Rydberg blockade on an 18-site patch of the maple-leaf lattice, at detuning Δ = 1

18 atoms sit on a triangular grid of spacing 1 (dots are empty):
 .   .   1   .   2   3
   .   4   5   6   7
 8   9  10  11  12   .
  13  14   .  15   .
 .  16  17  18   .   .
A radius of 1.9 blockades 56 pairs. No such pair may be doubly excited. In units of half the Rabi frequency, H = −Σ σˣᵢ − Δk on the allowed configurations, where k counts excited atoms and Δ = 1. Bound the lowest energy E₀.

Bounds, including those on Hψ/ψ, ⟨k⟩ and the cliques' levels, are rounded outwards (lower ones down, upper ones up). Widths come from the printed bounds.

Keeping the blockade only inside the cliques {1,4,5,10}, {2,3}, {6,7,11,12}, {8}, {9,13,14,16}, {15,17,18} enlarges the space, which can only lower the energy. Each clique is then a superatom whose drive grows as √size, with lowest level −(1 + √(1 + 4×4))/2 > −2.562, −(1 + √(1 + 4×3))/2 > −2.303, −(1 + √(1 + 4×2))/2 = −2 and −(1 + √(1 + 4×1))/2 > −1.619, so E₀ ≥ −3×2.562 − 2.303 − 2 − 1.619 = −13.608.

Off-diagonal elements are ≤ 0, so E₀ ≥ min Hψ/ψ for any ψ > 0 (Barta). The N(k) configurations with k excitations leave at most F(k) atoms free to be excited. Take ψ = 0.77ᵏ. Then Hψ/ψ (last column) is lowest for an excited set that leaves the most free:
k | N | such a set | its free atoms | F | −k/0.77 − k − 0.77F ≥
0 | 1 | {} | {1…18} | 18 | −13.86
1 | 18 | {3} | {1,4,5,8…18} | 14 | −13.08
2 | 97 | {8,16} | {1,2,3,5,6,7,10,11,12,15,18} | 11 | −13.07
3 | 190 | {8,16,18} | {1,2,3,5,6,7,10,12} | 8 | −13.06
4 | 142 | {1,3,8,16} | {11,12,15,18} | 4 | −12.28
5 | 34 | {3,8,12,16,18} | {1,10} | 2 | −13.04
6 | 2 | {1,3,8,12,16,18} | {} | 0 | −13.8
So this ψ gives E₀ ≥ −13.86. From above, ψ = 0.8ᵏ weights the rows by N×0.64ᵏ ≈ 1, 11.5, 39.7, 49.8, 23.8, 3.65, 0.137. The unrounded weights give ⟨k⟩ ≥ 2.735, so E₀ ≤ −(1 + 2/0.8)⟨k⟩ ≤ −9.57.

Now let ψ be any function of k. Barta gives E₀ ≥ −12.84 if every ratio r(k) = ψ(k+1)/ψ(k) has F(k)r(k) ≤ 12.84 − k − k/r(k−1). Rounding each down:
  r(0) = 12.84/18 → 0.713
  r(1) = (12.84 − 1 − 1/0.713)/14 → 0.745
  r(2) = (12.84 − 2 − 2/0.745)/11 → 0.741
  r(3) = (12.84 − 3 − 3/0.741)/8 → 0.723
  r(4) = (12.84 − 4 − 4/0.723)/4 → 0.826
  r(5) = (12.84 − 5 − 5/0.826)/2 → 0.893
and finally 12.84 − 6 − 6/0.893 ≈ 0.12 ≥ 0. This is a tridiagonal eigenproblem with squared off-diagonals (k+1)F(k) = 18, 28, 33, 32, 20, 12. Rayleigh's upper bound replaces F(k) by its mean (k+1)N(k+1)/N(k), giving 18, 2²×97/18 ≈ 21.6, 3²×190/97 ≈ 17.6, 4²×142/190 ≈ 12.0, 5²×34/142 ≈ 5.99, 6²×2/34 ≈ 2.12.

Barta's and Rayleigh's bounds, each optimized separately, with parameters counted after symmetry and widths relative to the 4.5015 that driving provably gains below −6:
  ψ(k), from the two tridiagonal eigenvalues (6 parameters): [−12.8304, −9.6962], 70%
  a factor per excited atom (18 parameters): [−12.3704, −10.4432], 43%
  × a function of k (23 parameters): [−11.6088, −10.4583], 26%
  × a factor per free atom (40 parameters, 0.1 s): [−10.7552, −10.4956], 5.8%
  × pair factors at distance 2 in the blockade graph (104 parameters, 0.8 s): [−10.5766, −10.5001], 1.7%
  eigenvector (all 484 configurations): [−10.5016, −10.5015]

Eigenvectors also give E₀ ≥ −9.6618 at Δ = 0.75 and −11.4581 at 1.25. By concavity in Δ, the ground state's ⟨k⟩ lies between 4(10.5015 − 9.6618) = 3.3588 and 4(11.4581 − 10.5015) = 3.8264.